Ternary alloy on the NbO net: how to share the energy among clusters

The infinite NbO net consists of the integer points (x, y, z) with one or two odd coordinates, with metric R² = x² + y² + z². Each site holds an atom X, Y or Z. An X or Y has the energy −μ, and a pair of them has V, labelled by its symmetry class and species. Z has no energy.

class | R² | example | pairs per site
1 | 1 | (1,0,0) to (1,1,0) | 2
2 | 2 | (1,0,0) to (0,1,0) | 4

Bound the ground-state energy per site, E₀, for (V₁_XX, V₁_YY, V₁_XY, V₂_XX, V₂_YY, V₂_XY, μ_X, μ_Y) = (3, 1, 1, 1, 1, −1, 2, 3), (4, 3, 3, 3, −2, 2, 18, 5) and (10, 4, 11, 7, 3, −3, 5, 20).

With θ and P the fractions of sites and of ordered pairs that hold those species, the energy per site is E = 2V₁_XX P₁_XX + 2V₁_YY P₁_YY + 4V₁_XY P₁_XY + 4V₂_XX P₂_XX + 4V₂_YY P₂_YY + 8V₂_XY P₂_XY − μ_X θ_X − μ_Y θ_Y. If a cluster's energy ε averages to E over its symmetry images, then E₀ ≥ min ε. Equal shares divide each coefficient by the number of such terms in the cluster. Optimized shares, from a linear program, move weight between terms that are congruent under the lattice's symmetries. Consistent marginals also allow differences of congruent products that are not in H, which average to zero too. Every bound is checked exactly on all states. The clusters need not be nested, and a site's letter also stands for its value.

sites | cluster | terms in θ_X, θ_Y, P₁_XX, P₁_YY, P₁_XY, P₂_XX, P₂_YY, P₂_XY | states up to symmetry
3 | a (1,0,0), b (0,1,0), c (1,1,0) | 3, 3, 2, 2, 4, 1, 1, 2 | 18
6 | a (1,0,0), b (0,1,0), c (1,1,0), d (0,0,1), e (1,0,1), f (0,1,1) | 6, 6, 6, 6, 12, 6, 6, 12 | 92
8 | a (1,0,−1), b (1,−1,0), c (1,0,0), d (0,1,0), e (1,1,0), f (2,1,0), g (1,2,0), k (1,0,1) | 8, 8, 7, 7, 14, 8, 8, 16 | 1485

The 3-site cluster can be checked by hand. The table below lists its states up to symmetry, with their sums of the terms in θ_X, θ_Y, P₁_XX, P₁_YY, P₁_XY, P₂_XX, P₂_YY, P₂_XY, and their energies.
For (3, 1, 1, 1, 1, −1, 2, 3), equal shares for (θ_X, θ_Y, P₁_XX, P₁_YY, P₁_XY, P₂_XX, P₂_YY, P₂_XY) are (−2/3, −1, 3, 1, 1, 4, 4, −4), which gives ε₁ ≥ −17/3. Adding −(17/6)cˣ + (17/12)(aˣ + bˣ) − (3/2)cʸ + (3/4)(aʸ + bʸ) + (1/2)(aˣcʸ + bˣcʸ) − (1/2)(aʸcˣ + bʸcˣ) (aˣ is 1 if a holds X, and otherwise 0), which averages to 0, gives ε₁′ ≥ −7/2.
For (4, 3, 3, 3, −2, 2, 18, 5), equal shares are (−6, −5/3, 4, 3, 3, 12, −8, 8), which gives ε₂ ≥ −34/3. Adding −(10/3)cʸ + (5/3)(aʸ + bʸ), which averages to 0, gives ε₂′ ≥ −8.
For (10, 4, 11, 7, 3, −3, 5, 20), equal shares are (−5/3, −20/3, 10, 4, 11, 28, 12, −12), which gives ε₃ ≥ −61/3. Adding −(127/12)cˣ + (127/24)(aˣ + bˣ) − (67/12)cʸ + (67/24)(aʸ + bʸ), which averages to 0, gives ε₃′ ≥ −49/4.

abc | sums of its terms | 3ε₁ | 4ε₁′ | 3ε₂ | ε₂′ | 3ε₃ | 8ε₃′
ZZZ | 0, 0, 0, 0, 0, 0, 0, 0 | 0 | 0 | 0 | 0 | 0 | 0
ZZX | 1, 0, 0, 0, 0, 0, 0, 0 | −2 | −14 | −18 | −6 | −5 | −98
ZZY | 0, 1, 0, 0, 0, 0, 0, 0 | −3 | −10 | −5 | −5 | −20 | −98
ZXZ | 1, 0, 0, 0, 0, 0, 0, 0 | −2 | 3 | −18 | −6 | −5 | 29
ZXX | 2, 0, 1, 0, 0, 0, 0, 0 | 5 | 1 | −24 | −8 | 20 | 11
ZXY | 1, 1, 0, 0, 1, 0, 0, 0 | −2 | −1 | −14 | −8 | 8 | 19
ZYZ | 0, 1, 0, 0, 0, 0, 0, 0 | −3 | −1 | −5 | 0 | −20 | −31
ZYX | 1, 1, 0, 0, 1, 0, 0, 0 | −2 | −13 | −14 | −3 | 8 | −41
ZYY | 0, 2, 0, 1, 0, 0, 0, 0 | −3 | −7 | −1 | −2 | −28 | −97
XXZ | 2, 0, 0, 0, 0, 1, 0, 0 | 8 | 22 | 0 | 0 | 74 | 282
XXX | 3, 0, 2, 0, 0, 1, 0, 0 | 24 | 32 | 6 | 2 | 129 | 344
XXY | 2, 1, 0, 0, 2, 1, 0, 0 | 11 | 24 | 13 | 1 | 120 | 360
XYZ | 1, 1, 0, 0, 0, 0, 0, 1 | −17 | −14 | 1 | 2 | −61 | −98
XYX | 2, 1, 1, 0, 1, 0, 0, 1 | −7 | −14 | 4 | 3 | −3 | −28
XYY | 1, 2, 0, 1, 1, 0, 0, 1 | −14 | −14 | 14 | 3 | −36 | −76
YYZ | 0, 2, 0, 0, 0, 0, 1, 0 | 6 | 14 | −34 | −8 | −4 | 34
YYX | 1, 2, 0, 0, 2, 0, 1, 0 | 10 | 4 | −34 | −8 | 57 | 112
YYY | 0, 3, 0, 2, 0, 0, 1, 0 | 9 | 12 | −21 | −7 | 0 | 0

For (3, 1, 1, 1, 1, −1, 2, 3), take species Y at (0,1,0); species X at (1,0,0); otherwise species Z, with periods (1,1,1), (1,−1,1), (−1,1,1) (3-site cell). Its moments (θ_X, θ_Y, P₁_XX, P₁_YY, P₁_XY, P₂_XX, P₂_YY, P₂_XY) are (1/3, 1/3, 0, 0, 1/6, 0, 0, 1/6), so E₀ ≤ −7/3. The table gives a lowest state of each cluster under equal shares, and its lower bounds. Gaps, in brackets, are relative to the ordering energy (a uniformly random configuration’s energy minus this one’s), −1/3 + 7/3 = 2. Consistent marginals gain nothing over optimized shares on these clusters. An entry “same” repeats the bound to its left.

sites | lowest state | equal | optimized
3 | XYZ | −17/3 (167%) | −7/2 (58%)
6 | ZXYYXZ | −7/3 | same
8 | XYYXYXYX | −9/2 (108%) | −7/2 (58%)

So E₀ = −7/3. On 3 sites equal shares pick XYZ, which, averaged over the cluster's symmetries, gives ⟨aˣ⟩ = 1/2 but ⟨cˣ⟩ = 0, although these are congruent.

For (4, 3, 3, 3, −2, 2, 18, 5), take species X at (0,1,0); species Z at (1,0,0), (0,0,1); otherwise species Y, with periods (2,0,0), (0,2,0), (0,0,2) (6-site cell). Its moments are (1/6, 1/2, 0, 0, 1/6, 0, 1/2, 0), so E₀ ≤ −15/2. Gaps, in brackets, are relative to the ordering energy, −23/9 + 15/2 = 89/18. Consistent marginals gain nothing over optimized shares on these clusters.

sites | lowest state | equal | optimized
3 | YYZ | −34/3 (78%) | −8 (10%)
6 | ZZYXYY | −15/2 | same
8 | XZYYZYYX | −65/7 (36%) | −8 (10%)

So E₀ = −15/2. On 3 sites equal shares pick YYZ, which gives ⟨aʸ⟩ = 1 but ⟨cʸ⟩ = 0.

For (10, 4, 11, 7, 3, −3, 5, 20), take species X at (0,1,1); species Z at (0,1,0), (0,0,1); otherwise species Y, with periods (2,0,0), (0,2,0), (0,0,2) (6-site cell). Its moments are (1/6, 1/2, 0, 1/3, 0, 0, 1/6, 1/6), so E₀ ≤ −61/6. Gaps, in brackets, are relative to the ordering energy, 13/9 + 61/6 = 209/18. Consistent marginals gain nothing over optimized shares on these clusters.

sites | lowest state | equal | optimized
3 | XYZ | −61/3 (88%) | −49/4 (18%)
6 | ZZXYYY | −61/6 | same
8 | YXZYZYXY | −69/4 (61%) | −49/4 (18%)

So E₀ = −61/6.

The linear programs for the two largest clusters took 0.05 s on 6 sites and 0.6 s on 8 sites.